How much charge puts FeH²⁶⁺'s 2pπ level at −800/9?

An electron in ℝ³ has H = −½Δ − λ(26/r_A + 1/r_B) in atomic units, with A and B fixed 0.3 apart. 2pπ is the lowest level with axial angular momentum 1. We enclose the coupling λ at which its energy is −800/9.

Bounds are rounded outwards (lower ones down, upper ones up), and the denominator ⟨P·WP⟩ is rounded down. Gaps come from the printed bounds.

Put ξ = (r_A+r_B)/0.3, η = (r_B−r_A)/0.3 and ψ = (x+iy)e^(−2ξ)P(ξ,η), with AB along z. Times 2r_Ar_B, the equation becomes LP = λWP, with W = 8.1ξ + 7.5η ≥ 0.6 and
LP = −(ξ²−1)(P_ξξ − 4P_ξ) − 4ξ(P_ξ − 2P) − (1−η²)(P_ηη − 4P) + 4ηP_η.
L is symmetric for the weight [(ξ²−1)(1−η²)]e^(−4ξ), under which ξ and η are independent, with ⟨ξ⟩ = 31/20, ⟨ξ²⟩ = 51/20, ⟨η²⟩ = 1/5, ⟨η⁴⟩ = 3/35, ⟨η⁶⟩ = 1/21, ⟨η⁸⟩ = 1/33, ⟨η¹⁰⟩ = 3/143 and ⟨η¹²⟩ = 1/65.

λ is the lowest eigenvalue of this problem, and Temple's bound needs a floor ρ under the second. The values of 1/λ are the eigenvalues of the attraction relative to −½Δ + 800/9. For one charge Z they are (3/40)Z times 1/2 (once), 1/3, 1/4, …, from hydrogen's levels at m = 1. By Weyl's inequality, the sum's second is at most A's second plus B's first. So 1/λ₂ ≤ (39/20)(1/3) + (3/40)(1/2), and ρ = 16/11 will do. Adding the two top ones already gives λ ≥ 80/81.

L acts as
L(1) = 4 + 8ξ − 4η²,
L(η) = 8η + 8ξη − 4η³,
L(η²) = −2 + 14η² + 8ξη² − 4η⁴,
L(η³) = −6η + 22η³ + 8ξη³ − 4η⁵,
L(η⁴) = −12η² + 32η⁴ + 8ξη⁴ − 4η⁶,
so P = 2 + 4η + 4η² + 3η³ + η⁴ has LP = 16ξ + 14η + 32ξη + 36η² + 32ξη² + 50η³ + 24ξη³ + 16η⁴ + 8ξη⁴ − 12η⁵ − 4η⁶ and WP = 16.2ξ + 15η + 32.4ξη + 30η² + 32.4ξη² + 30η³ + 24.3ξη³ + 22.5η⁴ + 8.1ξη⁴ + 7.5η⁵.
Then ⟨P·LP⟩/⟨P·WP⟩ ≈ 255.631/253.544, the mean, is between 1.0082 and 1.0083, so λ ≤ 1.0083. The residual f = LP − 1.01WP is
−0.362ξ − 1.15η − 0.724ξη + 5.7η² − 0.724ξη² + 19.7η³ − 0.543ξη³ − 6.725η⁴ − 0.181ξη⁴ − 19.575η⁵ − 4η⁶.
Averaged over η, f² is about 2.170 − 1.362ξ + 0.4918ξ², and its exact coefficients give ⟨f²⟩ ≤ 1.32. The variance is at most ⟨f²/W⟩/⟨P·WP⟩, and W ≥ 0.6 puts that under 1.32/(0.6×253.544) ≤ 0.00868. Temple's bound, mean − variance/(ρ − mean), is λ ≥ 1.0082 − 0.00868/(16/11 − 1.0083) ≥ 0.988.

Goerisch's device recovers what W ≥ 0.6 wastes: for any polynomial w, ⟨f²/W⟩ ≤ 2⟨fw⟩ − ⟨Ww²⟩ + ⟨(f−Ww)²⟩/0.6. From 2.20 at w = 0, the best w of degrees (0,1) in ξ and η gives 1.77 (λ ≥ 0.9925), (1,2) gives 1.29 (λ ≥ 0.9967), (1,4) gives 0.335 (λ ≥ 1.0052), (2,6) gives 0.187 (λ ≥ 1.0065) and (4,8) gives 0.171 (λ ≥ 1.0066).

At w = 0, dropping any term but the 2 from 2 + 4η + 4η² + 3η³ + η⁴ leaves only λ ≤ 1.14 without 4η, only λ ≤ 1.08 without 4η², [0.10, 1.03] without 3η³ and [0.84, 1.02] without η⁴.

Lehmann's method maximizes Temple's bound over all P of given degrees in ξ and η, still with ρ = 16/11. The small w has the same degrees as P, and the large w, which the gap refers to, one more in ξ and two more in η. Each row raises whichever degree turns out to help more.
degrees | λ ≥ (small w) | λ ≥ (large w) | λ ≤ | gap/λ | time
(0,0) | none | 0.311 | 1.243 | 92% | 1 ms
(0,1) | 0.331 | 0.962 | 1.058 | 9.5% | 2 ms
(0,2) | 0.924 | 0.999 | 1.016 | 1.7% | 3 ms
(0,3) | 0.9937 | 1.0060 | 1.0086 | 0.26% | 4 ms
(0,4) | 1.00557 | 1.00761 | 1.00795 | 0.034% | 5 ms
(0,5) | 1.006983 | 1.007819 | 1.007913 | 0.0093% | 8 ms
(1,5) | 1.007805 | 1.007872 | 1.007891 | 0.0019% | 20 ms
(1,6) | 1.0078436 | 1.0078829 | 1.0078891 | 0.00062% | 30 ms
(2,6) | 1.00788312 | 1.00788751 | 1.00788848 | 9.6×10⁻⁵% | 80 ms

By scaling, charges 26 and 1 at the distance 0.3λ have the energy (−800/9)/λ². By the virial theorem, distance times energy falls as they part, so FeH²⁶⁺ at 0.3 has 2pπ above (−800/9)/1.007887 ≥ −88.20.